A local average in the lattice gas with at most two particles to a bond on the edge-decorated honeycomb lattice

The infinite edge-decorated honeycomb lattice has sites A to E in each cell (x,y). The bonds are A–B, A–C, A–E(0,−1), B–D(−1,0), C–D, D–E and their translates, where a bare letter means cell 0. Each site holds n = 0 to 2 particles, and cᵢⱼ is 1 if nᵢ + nⱼ > 2 and otherwise 0. The Boltzmann weight has a factor (1 − cᵢⱼ) for each bond. Bound ⟨nᵢ⟩ on site B, averaged over the lattice's symmetries, in any periodic Gibbs state.

Bounds are rounded outwards (lower ones down, upper ones up), and the gaps between them come from the printed numbers.

Averaging over lattice symmetries keeps a state Gibbs. In a Gibbs state any finite set of free sites has Boltzmann probabilities given its boundary (the Dobrushin–Lanford–Ruelle equations), but the boundary's distribution is unknown. So any quantity's average lies between its least and greatest conditional mean, and terms that average to zero by symmetry may be added to it first. The tables give these conditional means, with one boundary state for each distinct row of means, and in each ⟨X⟩ is the wanted average. Boundary states that break an exclusion, or leave the free sites no allowed state, cannot occur and are left out.

Let site 0 = B be free, with the boundary 1 = A, 2 = D(−1,0). Take X = n₀.
boundary | odds 0:1:2 | X
00 | 1:1:1 | 1
01 | 1:1:0 | 1/2
02 | 1:0:0 | 0
X is least at 02, so ⟨X⟩ ≥ 0. X is greatest at 00, so ⟨X⟩ ≤ 1.

Let sites 0 = A and 1 = B be free, with the boundary 2 = C, 3 = E(0,−1), 4 = D(−1,0). Take X = n₁, Y = n₀, V = n₄ and W = (n₂ + n₃)/2. By symmetry ⟨Y⟩ = ⟨V⟩ and ⟨X⟩ = ⟨W⟩.
boundary | odds 00:01:02:10:11:20 | X | Y | V | W | X − (7/12)(Y − V) + (1/3)(X − W) | X + (1/2)(Y − V)
000 | 1:1:1:1:1:1 | 2/3 | 2/3 | 0 | 0 | 1/2 | 1
001 | 1:1:0:1:1:1 | 2/5 | 4/5 | 1 | 0 | 0.650 | 0.300
002 | 1:0:0:1:0:1 | 0 | 1 | 2 | 0 | 0.583 | −0.500
010 | 1:1:1:1:1:0 | 4/5 | 2/5 | 0 | 1/2 | 0.667 | 1
011 | 1:1:0:1:1:0 | 1/2 | 1/2 | 1 | 1/2 | 0.792 | 0.250
012 | 1:0:0:1:0:0 | 0 | 1/2 | 2 | 1/2 | 0.708 | −0.750
020 | 1:1:1:0:0:0 | 1 | 0 | 0 | 1 | 1.000 | 1
021 | 1:1:0:0:0:0 | 1/2 | 0 | 1 | 1 | 0.917 | 0
022 | 1:0:0:0:0:0 | 0 | 0 | 2 | 1 | 0.833 | −1.000
110 | 1:1:1:1:1:0 | 4/5 | 2/5 | 0 | 1 | 1/2 | 1
111 | 1:1:0:1:1:0 | 1/2 | 1/2 | 1 | 1 | 0.625 | 0.250
112 | 1:0:0:1:0:0 | 0 | 1/2 | 2 | 1 | 0.542 | −0.750
120 | 1:1:1:0:0:0 | 1 | 0 | 0 | 3/2 | 0.833 | 1
121 | 1:1:0:0:0:0 | 1/2 | 0 | 1 | 3/2 | 0.750 | 0
122 | 1:0:0:0:0:0 | 0 | 0 | 2 | 3/2 | 0.667 | −1.000
220 | 1:1:1:0:0:0 | 1 | 0 | 0 | 2 | 0.667 | 1
221 | 1:1:0:0:0:0 | 1/2 | 0 | 1 | 2 | 0.583 | 0
222 | 1:0:0:0:0:0 | 0 | 0 | 2 | 2 | 1/2 | −1.000
X − (7/12)(Y − V) + (1/3)(X − W) is least at 000, 110 and 222, so ⟨X⟩ ≥ 1/2. X + (1/2)(Y − V) is greatest at 000, 010 and four other rows, so ⟨X⟩ ≤ 1.

Let sites 0 = A, 1 = B and 2 = C be free, with the boundary 3 = E(0,−1), 4 = D(−1,0), 5 = D. Take X = (n₁ + n₂)/2, Y = n₀, V = (n₄ + n₅)/2 and W = n₃. By symmetry ⟨Y⟩ = ⟨V⟩ and ⟨X⟩ = ⟨W⟩.
boundary | X | Y | V | W | X − (13/21)(Y − V) + (5/21)(X − W) | X − (9/16)(Y − V) + (12/47)(X − W)
000 | 11/14 | 3/7 | 0 | 0 | 0.707 | 0.745
001 | 13/22 | 6/11 | 1/2 | 0 | 0.703 | 0.716
002 | 1/3 | 2/3 | 1 | 0 | 13/21 | 0.606
011 | 4/9 | 2/3 | 1 | 0 | 0.757 | 5045/6768
012 | 1/5 | 4/5 | 3/2 | 0 | 0.681 | 0.645
022 | 0 | 1 | 2 | 0 | 13/21 | 0.563
100 | 11/13 | 4/13 | 0 | 1 | 13/21 | 0.634
101 | 13/20 | 2/5 | 1/2 | 1 | 0.629 | 0.617
102 | 2/5 | 2/5 | 1 | 1 | 0.629 | 0.584
111 | 1/2 | 1/2 | 1 | 1 | 0.690 | 0.654
112 | 1/4 | 1/2 | 3/2 | 1 | 0.690 | 0.621
122 | 0 | 1/2 | 2 | 1 | 0.690 | 0.588
200 | 1 | 0 | 0 | 2 | 0.762 | 0.745
201 | 3/4 | 0 | 1/2 | 2 | 0.762 | 0.712
202 | 1/2 | 0 | 1 | 2 | 0.762 | 0.680
212 | 1/4 | 0 | 3/2 | 2 | 0.762 | 0.647
222 | 0 | 0 | 2 | 2 | 0.762 | 0.614
X − (13/21)(Y − V) + (5/21)(X − W) is least at 002, 022 and 100, so ⟨X⟩ ≥ 13/21. X − (9/16)(Y − V) + (12/47)(X − W) is greatest at 011, so ⟨X⟩ ≤ 5045/6768.

Using every such identity gives a linear program for the boundary states' probabilities. Each row below adds one set of free sites, which replaces any that it contains. Gaps are relative to |⟨nᵢ⟩|, which is 0.686 at the last row's midpoint.
region added | unknowns | ⟨nᵢ⟩ ≥ | ⟨nᵢ⟩ ≤ | gap | time
each single site | 16 | 0.249 | 1.000 | 109% | <0.01 s
A, B | 18 | 0.654 | 0.701 | 6.9% | <0.01 s
A, B, C | 18 | 0.679 | 0.697 | 2.6% | <0.01 s
D(−1,0), A, B | 45 | 0.681 | 0.697 | 2.3% | 0.01 s
E(0,−1), A, B, C | 37 | 0.682 | 0.697 | 2.2% | 0.01 s
C(−1,0), D(−1,0), A, B, C | 55 | 0.6830 | 0.6872 | 0.61% | 0.03 s
C(−1,0), D(−1,0), E(−1,0), A, B, C | 81 | 0.6845 | 0.6866 | 0.31% | 0.09 s
E(0,−1), C(−1,0), D(−1,0), E(−1,0), A, B, C | 27 | 0.6845 | 0.6866 | 0.31% | 0.03 s
E(1,−2), C(0,−1), D(0,−1), E(0,−1), A(1,−1), B(1,−1), A, B | 162 | 0.6848 | 0.6866 | 0.26% | 1 s

In row 7, the range is [0.4285, 0.8612] from one region and its own symmetries alone, [0.6835, 0.6875] with identities between single sites and [0.6845, 0.6866] with those between pairs. With an added weight w^(nᵢ) for each site, row 7 gives [0.5916, 0.5927] at w = 4/5, [0.6275, 0.6290] at w = 7/8, [0.7461, 0.7488] at w = 8/7 and [0.7904, 0.7934] at w = 5/4.